A moment bootstrap for the Hubbard model with correlated hopping on the sawtooth chain at n = 1

Spin-½ electrons move on an infinite one-dimensional lattice with sites A and B in each cell. Each cell's bonds, with the far end's cell offset in brackets, are of two types:
  α (base): A–A(1), with t = 1, κ = 0.4
  β (teeth): A–B, B–A(1), with t = 2, κ = 0.8
Coordination numbers are 4 for A, and 2 for B.

  H = Σ_bonds [−t T_ij + κ(X_ij + X_ji)] + Σ_sites U d_i,

with T_ij = Σ_σ (c†_iσ c_jσ + h.c.), n_i = n_i↑ + n_i↓, d_i = n_i↑ n_i↓ and X_ij = Σ_σ (c†_iσ c_jσ + h.c.) n_i,−σ. Here U = 2. There is n = 1 electron per site, and e is the ground-state energy per site. Which families of operators raise the lower bound on e most?

Bounds on e are rounded outwards (lower ones down, upper ones up). Gaps and percentages come from the rounded bounds.

For any operators O_a, the matrix ⟨O_a† O_b⟩ is positive semidefinite. The expectation values (moments) of a ground state averaged over the symmetries of H obey this. So the least energy of all symmetric moments that do, and that have the given density, is a lower bound, which a sum of squares certifies. Sites are named by position, so B1 is site B of cell 1. The equations of motion
  [c↑(A1), H] = −[c↑(A0) + c↑(A2)] + 0.4 n↓(A0) c↑(A0) − 2 [c↑(B0) + c↑(B1)] + 0.8 n↓(B0) c↑(B0) + 2 n↓(A1) c↑(A1) + 0.8 n↓(B1) c↑(B1) + 0.4 n↓(A2) c↑(A2) + 0.4 [c†↓(A0) + c†↓(A2)] c↓(A1) c↑(A1) + 0.2 n(A1) [c↑(A0) + c↑(A2)] − 0.4(S(A1)·σ [c(A0) + c(A2)])↑ + 0.8 [c†↓(B0) + c†↓(B1)] c↓(A1) c↑(A1) + 0.4 n(A1) [c↑(B0) + c↑(B1)] − 0.8(S(A1)·σ [c(B0) + c(B1)])↑,
  [c↑(B0), H] = −2 [c↑(A0) + c↑(A1)] + 0.8 n↓(A0) c↑(A0) + 2 n↓(B0) c↑(B0) + 0.8 n↓(A1) c↑(A1) + 0.8 [c†↓(A0) + c†↓(A1)] c↓(B0) c↑(B0) + 0.4 n(B0) [c↑(A0) + c↑(A1)] − 0.8(S(B0)·σ [c(A0) + c(A1)])↑
suggest which O to try, with S_i the spin at i and σ the Pauli matrices.

Positive density matrices on single bonds, kept throughout, give e ≥ −2.5414. At that optimum the amplitudes g = ⟨c†_i↑ c_j↑⟩ around site A have Σg² = 4 × 0.4932² ≈ 0.973, above Pauli's limit ⟨n↑⟩(1 − ⟨n↑⟩) = 0.500 × 0.500 ≈ 0.250. Operators are taken from windows: those of radius 0 to 3, counted in bonds, around the site B0 hold 1, 3, 7 and 11 sites. Taking as O every c_i and c†_i in the largest window gives −1.6551. That optimum has Σg² = 2 × 0.129² + 2 × 0.306² ≈ 0.221. The site is empty, spin up, spin down or doubly occupied with probabilities 0.236, 0.304, 0.304 and 0.156, for which Cauchy–Schwarz allows 0.304(√0.236 + √0.156)² ≈ 0.236. Adding b_iσ = (2n_i,−σ − 1)c_iσ gives −1.4116. With windows of radius 0, 1, 2 and 3 this bound is −2.5414, −1.4578, −1.4167 and −1.4116.

Upper bounds come from trial states. Uncorrelated sites, filled at random so as to minimize just the on-site terms, have energy 0. A Hartree–Fock state with no appreciable local spins and about equal densities on equivalent sites gives e ≤ −1.1310. Matrix-product states of bond dimension 16 and 40 give e ≤ −1.1924 and −1.1928. A gap is the distance from a lower bound to −1.1928, relative to the energy 1.1928 gained over the uncorrelated sites.

Each round now tries every remaining family and keeps the best. One-site operators fill the window of radius 2, and the others that of radius 1, which has 3 bonds. Here a pair i, j is a bond; a triple i, j, k is any three connected sites; ñ_i = n_i − 1. Adjoints and all spin components are included. The 3-site ρ is the density matrix of the sites A0 B0 A1, B0 A1 B1, A0 A1 B1 and A0 A1 A2. A ground state also has ⟨[H, O]⟩ = 0, which is tried for number-conserving O of low degree whose equation needs no new moments. Each entry is the rise of the rounded lower bound, in percent of the distance 0.2188 from −1.4116 to the upper bound, and 0 stands for anything under 0.05.
family | new moments at first | round 1 | round 2 | round 3 | round 4 | round 5 | round 6
{n_i, n_i², S_i, c†_i c_j} | 52 | 22.9 | 0.3 | 0 | 0 | 0 | 0
{c_i c_i, c_i c_j} | 18 | 2.7 | 0 | 0 | 0 | 0 | 0
ñ_i c_j | 55 | 47.7 | 3.0 | 4.0 | 3.2 | kept | kept
S_i c_j | 56 | 69.0 | 6.4 | kept | kept | kept | kept
c†_i c_j c_j | 58 | 15.2 | 1.5 | 4.3 | kept | kept | kept
S_i S_j | 2 | 0 | 0 | 0 | 0 | 0 | 0
ñ_i b_j | 55 | 14.7 | 0.3 | 0.5 | 0.7 | 0.5 | 0.5
c†_i c_j c_k | 61 | 2.7 | 0.8 | 0.8 | 1.5 | 0.5 | kept
c_i c_j c_k | 3 | 0.5 | 0 | 0 | 0 | 0 | 0
3-site ρ | 210 | 77.0 | kept | kept | kept | kept | kept
⟨[H, O]⟩ = 0 | 0 | no equations | 0.4 | 0.1 | 0 | 0.1 | 0.1
Once S_i c_j is in, the gain from c†_i c_j c_j grows from 1.5% to 4.3%. Most of what S_i c_j offered in round 1 is also supplied by 3-site ρ. Most of what ñ_i c_j offered in round 1 is also supplied by 3-site ρ.

In the ladder each row adds to those above it. The last columns are some uncertified means at one optimum. Sums and limits use their unrounded values.
added | moments | largest matrix | seconds for this solve alone | lower bound | gap | T_ij on α | X_ij on α | T_ij on β | X_ij on β with i on A | X_ij on β with i on B | Σg² | its Cauchy–Schwarz limit
bonds only | 22 | 4 | <0.1 | −2.5414 | 113% | 1.973 | 0.986 | 1.973 | 0.986 | 0.986 | 0.973 | 0.243
c_i | 34 | 11 | <0.1 | −1.6551 | 39% | 0.516 | −0.102 | 1.224 | 0.343 | 0.565 | 0.221 | 0.236
b_i | 62 | 22 | <0.1 | −1.4116 | 18% | 0.419 | −0.012 | 1.123 | 0.303 | 0.394 | 0.180 | 0.249
3-site ρ | 272 | 22 | 0.1 | −1.2432 | 4.2% | 0.440 | 0.062 | 1.142 | 0.462 | 0.550 | 0.187 | 0.245
S_i c_j | 304 | 28 | 0.1 | −1.2291 | 3.0% | 0.410 | 0.113 | 1.165 | 0.476 | 0.581 | 0.191 | 0.240
c†_i c_j c_j | 336 | 34 | 0.1 | −1.2196 | 2.2% | 0.416 | 0.113 | 1.168 | 0.477 | 0.596 | 0.192 | 0.239
ñ_i c_j | 368 | 40 | 0.2 | −1.2126 | 1.7% | 0.441 | 0.133 | 1.166 | 0.474 | 0.606 | 0.194 | 0.236
c†_i c_j c_k | 416 | 46 | 0.4 | −1.2114 | 1.6% | 0.446 | 0.136 | 1.166 | 0.472 | 0.608 | 0.195 | 0.236
ñ_i b_j | 448 | 52 | 0.5 | −1.2103 | 1.5% | 0.446 | 0.137 | 1.167 | 0.474 | 0.611 | 0.195 | 0.236
all the others at once | 476 | 52 | 0.6 | −1.2101 | 1.5% | 0.451 | 0.140 | 1.170 | 0.476 | 0.615 | 0.197 | 0.237
A spin with four neighbours has Σ_j S_i·S_j ≥ −1.5. In the row 'c_i', site A holds a spin with probability 0.608, which allows −0.912, yet the sum is −1.083. The later rows respect this to 0.01 at that site.

From the bound −1.2103 after round 6, leaving out c_i costs 0.0806; b_i costs 0.0218; S_i c_j costs 0.0147; 3-site ρ costs 0.0121; c†_i c_j c_j costs 0.0068; ñ_i c_j costs 0.0042; c†_i c_j c_k costs 0.0012; ñ_i b_j costs 0.0011.

The gap 0.0173 of the best bound splits among the terms of H by the difference of their uncertified means:
term | coefficient per site | mean in the bound | in the best trial state | part of the gap
d_i on A | 1 | 0.14560 | 0.12360 | −0.0220
d_i on B | 1 | 0.28199 | 0.30214 | 0.0202
T_ij on α bonds | −0.5 | 0.45056 | 0.50416 | −0.0268
X_ij on α bonds | 0.4 | 0.14031 | 0.18522 | 0.0180
T_ij on β bonds | −2 | 1.17046 | 1.17377 | −0.0066
X_ij on β bonds with i on A | 0.8 | 0.47562 | 0.47502 | −0.0005
X_ij on β bonds with i on B | 0.8 | 0.61497 | 0.65870 | 0.0350

Result: −1.2101 ≤ e ≤ −1.1928, a gap of 1.5%. The best mean-field energy found, −1.1310, is too high by 0.0618 to 0.0791.